Bosons with three-body repulsion on the triangular lattice at filling 1/2

Each site of the infinite triangular lattice holds any number of bosons, n = b†b. A site has 6 neighbours.
H = −Σ_⟨ij⟩ K_ij + Σ u_i, with K_ij = b_i†b_j + h.c. and u = (40/3)n(n − 1)(n − 2).
Bound e, the lowest energy per site at mean density ⟨n⟩ = 1/2.

Bounds and percentage ranges are rounded outwards (lower ends down, upper ends up), and the tail's coefficients down. Gaps and other percentages come from the printed numbers.

Anderson's bound writes H as a sum of overlapping cluster Hamiltonians h, each at least its lowest level. A chemical potential handles the density: replacing u by v = u + 6n shifts e by 3. Each h conserves N = Σ n, so small N can be diagonalized (levels at or near the minimum are rounded down, to certified floors). For the tail of large N, h is bounded by a sum of one-site floors, since ±K_ij ≤ n_i + n_j.
A bond has h = −K₁₂ + (1/6)(v₁ + v₂). On |1, 1⟩, |2, 0⟩ (symmetrized) it is [2, −2; −2, 2]. For N = 0…2 the lowest levels are 0, −0.0001, −0.0001. For whole n the floor is (20/9)n³ − (20/3)n² + (40/9)n ≥ 0 on each end, so h ≥ 0 for all N. So e ≥ −3 + 3 × (−0.0001) ≥ −3.001.

For the star of bonds around a site, let h be 0.51u + 2.68n at the centre, plus the mean of 0.49u + 2.57n − 3K over its 6 neighbours. For N = 0…7 the lowest levels are 0, −0.109, −0.219, −0.2816, −0.2819, −0.213, −0.072, 0.149, and none is below 0.458 from there to N = 14. For whole n the floor is 6.8n³ − 20.4n² + 13.28n ≥ 5n − 10.64 on the centre and (49/45)n³ − (49/15)n² + 2.1061n ≥ 5n − 10.144 on each of 6 tips, so h ≥ 5N − 71.504, which is at least 3.496 from N = 15 on. The stars add up to H with u replaced by u + 5.25n, so e ≥ −2.625 − 0.2819 ≥ −2.907.

Trial states bound e from above. The best Gutzwiller product of one-site states that was found has probabilities P(0), P(1), … ≈ 0.577, 0.346, 0.076, 0.001, <0.001, … with |⟨b⟩| = 0.69. From its unrounded amplitudes, on-site energy 0.03272 and hopping −2.82766 give e ≤ −2.794. Products of clusters of 2 sites, holding 1/6 of the bonds, give −2.797. Those of 3 sites, holding 1/3 of the bonds, give −2.801. Those of 4 sites, holding 5/12 of the bonds, give −2.804.

In the table, a cluster's bonds first have equal weights within a class, each with its share of its ends. Then each u, n and bond gets its own weight. The chemical potential is optimized for every entry. Sectors up to the listed N are certified one by one, on symmetric states, which hold the lowest level by Perron–Frobenius. A double star is a bond and every bond that touches it. A star's rim is the bonds among its tips. 'With all neighbours' adds every adjacent site, and all bonds among them. An asterisk means that the tail's floor is reached, so a higher N could do better. Gaps from the reweighted bounds to −2.804 are relative to T = 2.83, the size of the hopping energy in the cluster product.
clusters | sites | N ≤ | states in the largest sector | e ≥ (equal) | e ≥ (reweighted) | gap | seconds
bonds | 2 | 24 | 13 | −3.001 | −3.001 | 7.0% | 0.05
triangles | 3 | 6 | 7 | −3.001 | −3.001 | 7.0% | 0.05
two triangles on one bond | 4 | 9 | 70 | −3.001 | −3.001 | 7.0% | 0.1
stars | 7 | 14 | 388 | −2.908 | −2.907 | 3.6% | 0.4
stars with their rims | 7 | 14 | 3513 | −2.910 | −2.910 | 3.7% | 0.9
double stars | 10 | 19 | 149543 | −3.001* | −3.001* | 7.0% | 95
bonds with all neighbours | 10 | 12 | 74690 | −3.001* | −3.001* | 7.0% | 15

For the stars, leaving the weights of n or of u unoptimized gives −2.908 or −2.907. With all weights free, also making equivalent sites agree on every P(n) up to n = 4 adds nothing visible. At the reweighted optimum (−2.907) the 7-site cluster has N = 3 and 4 with weights 0.50 and 0.50, and P(n) ≈ 0.571, 0.359, 0.070, <0.001, … on a site of degree 6, against 0.576, 0.348, 0.076, <0.001, … in the cluster product. Thus −2.907 ≤ e ≤ −2.804, and the Gutzwiller bound is too high by 0.35% to 4.0% of T.

With the hopping scaled by s, using reweighted stars:
s | e ≥ | Gutzwiller e ≤ | its largest |⟨b⟩|
1/4 | −0.724 | −0.691 | 0.68
1/2 | −1.450 | −1.388 | 0.68
3/4 | −2.177 | −2.089 | 0.68
5/4 | −3.639 | −3.503 | 0.69
3/2 | −4.371 | −4.215 | 0.69
2 | −5.841 | −5.646 | 0.69
As e is concave in s, the true hopping energy at s = 1 is at least (−5.841 + 2.804)/1 = −3.037 and at most (−2.804 + 0.724)/0.75 < −2.773.